Three strictly correlated electrons in a dot of 13 squares

In the continuous plane, the density ρ is constant on unit squares, listed with their lowest corners: A (1,0) 0.35, B (1,1) 0.15, C (2,1) 0.35, D (3,1) 0.4, E (0,2) 0.25, F (1,2) 0.1, G (2,2) 0.15, H (3,2) 0.3, J (2,3) 0.15, K (3,3) 0.1, L (4,3) 0.25, M (2,4) 0.3, P (3,4) 0.15. Pairs at distance d repel with w = 1/d. V is the least mean repulsion of any plan, a joint distribution of the 3 positions with density ρ.

Bounds on V are rounded outwards (lower ones down, upper ones up). Gaps come from the printed numbers.

With ∫rρ = (7.85, 7.3) and ∫r²ρ = 46.900, the mean d² of a pair is at most (46.900 − 114.913/3) ≈ 8.596, which would need a fixed centre of mass. As w is falling and convex in d², V ≥ 1.023.

A plan on cell centres becomes a continuous one, with the same distances, when all particles slide together across their cells. This one gives V ≤ 1.209:
probability | cells | d² | repulsion, rounded
0.15 | ADJ | 5, 10, 5 | 0.447 + 0.316 + 0.447 = 1.210
0.15 | AGL | 5, 18, 5 | 0.447 + 0.236 + 0.447 = 1.130
0.05 | AHM | 8, 17, 5 | 0.354 + 0.243 + 0.447 = 1.044
0.05 | BDM | 4, 10, 10 | 0.500 + 0.316 + 0.316 = 1.132
0.05 | BDP | 4, 13, 9 | 0.500 + 0.277 + 0.333 = 1.110
0.05 | BHM | 5, 10, 5 | 0.447 + 0.316 + 0.447 = 1.210
0.05 | CEH | 5, 2, 9 | 0.447 + 0.707 + 0.333 = 1.487
0.05 | CEK | 5, 5, 10 | 0.447 + 0.447 + 0.316 = 1.210
0.1 | CEL | 5, 8, 17 | 0.447 + 0.354 + 0.243 = 1.044
0.15 | CHM | 2, 9, 5 | 0.707 + 0.333 + 0.447 = 1.487
0.05 | DEK | 10, 4, 10 | 0.316 + 0.500 + 0.316 = 1.132
0.1 | DFP | 5, 9, 8 | 0.447 + 0.333 + 0.354 = 1.134

For a lower bound, take any plan and round each coordinate up or down at random, independently and without bias, to a mesh of spacing h. That adds a variance of h²/6 on average, so if w″ ≤ κ the repulsion rises by at most κh²/6 for each pair and axis, or κh² in all. Lowering 1/d to (3c² − d²)/(2c³) for d < c makes κ = 2/c³. Whatever the plan, each cell's weight goes equally to its corners, giving node occupations m. So for any potential u on the nodes, the rounded plan costs at least the mesh bound, Σmu + min(repulsion − Σu), minimized over all their configurations. For h = 1 and c = 2.7, with an optimal u rounded:
y = 0, x = 1, 2: m = 0.0875, 0.0875; u = 0.039, 0.117
y = 1, x = 1, 2, 3, 4: m = 0.125, 0.2125, 0.1875, 0.1; u = 0.152, 0.281, 0.305, 0.198
y = 2, x = 0, 1, 2, 3, 4: m = 0.0625, 0.125, 0.1875, 0.3, 0.175; u = 0.047, 0.213, 0.362, 0.405, 0.296
y = 3, x = 0, 1, 2, 3, 4, 5: m = 0.0625, 0.0875, 0.1, 0.175, 0.1625, 0.0625; u = 0.021, 0.177, 0.319, 0.357, 0.272, 0.107
y = 4, x = 2, 3, 4, 5: m = 0.1125, 0.175, 0.125, 0.0625; u = 0.181, 0.217, 0.146, 0.03
y = 5, x = 2, 3, 4: m = 0.075, 0.1125, 0.0375; u = 0.021, 0.037, 0
Rounded down, Σmu is 0.6863 and the minimum is 0.3562, with particles at (2, 2), (2, 2) and (5, 4).

Finer meshes, with upper bounds from sliding plans across cells of side h (the best of which stands for V in gap/V), give
h | nodes | c | mesh bound | κh², rounded up | V ≥ | V ≤ | gap/V | time
1 | 24 | 2.7 | 1.042 | 0.102 | 0.940 | 1.209 | 24% | 0.02 s
1/2 | 73 | 2.3 | 1.105 | 0.042 | 1.063 | 1.157 | 8.2% | 0.08 s
1/3 | 148 | 2.2 | 1.117 | 0.021 | 1.096 | 1.146 | 4.4% | 0.4 s
1/4 | 249 | 2.1 | 1.1259 | 0.0135 | 1.1124 | 1.1420 | 2.6% | 2 s
1/6 | 529 | 2.1 | 1.1274 | 0.0060 | 1.1214 | 1.1401 | 1.6% | 15 s

Averages over the finest plan (uncertified):
one electron in | the others' centre | nearest neighbour
A, around (1.5, 0.5) | (3.1, 3.1) | 2.4
B, around (1.5, 1.5) | (3.2, 3.0) | 2.3
C, around (2.5, 1.5) | (2.6, 3.1) | 2.1
D, around (3.5, 1.5) | (2.2, 2.8) | 2.2
E, around (0.5, 2.5) | (3.3, 2.4) | 2.6
F, around (1.5, 2.5) | (3.6, 2.6) | 2.1
G, around (2.5, 2.5) | (3.1, 2.1) | 2.3
H, around (3.5, 2.5) | (2.0, 2.6) | 2.1
J, around (2.5, 3.5) | (2.6, 1.5) | 2.2
K, around (3.5, 3.5) | (1.9, 1.8) | 2.3
L, around (4.5, 3.5) | (2.0, 1.9) | 2.5
M, around (2.5, 4.5) | (2.6, 1.7) | 2.5
P, around (3.5, 4.5) | (2.4, 1.6) | 2.7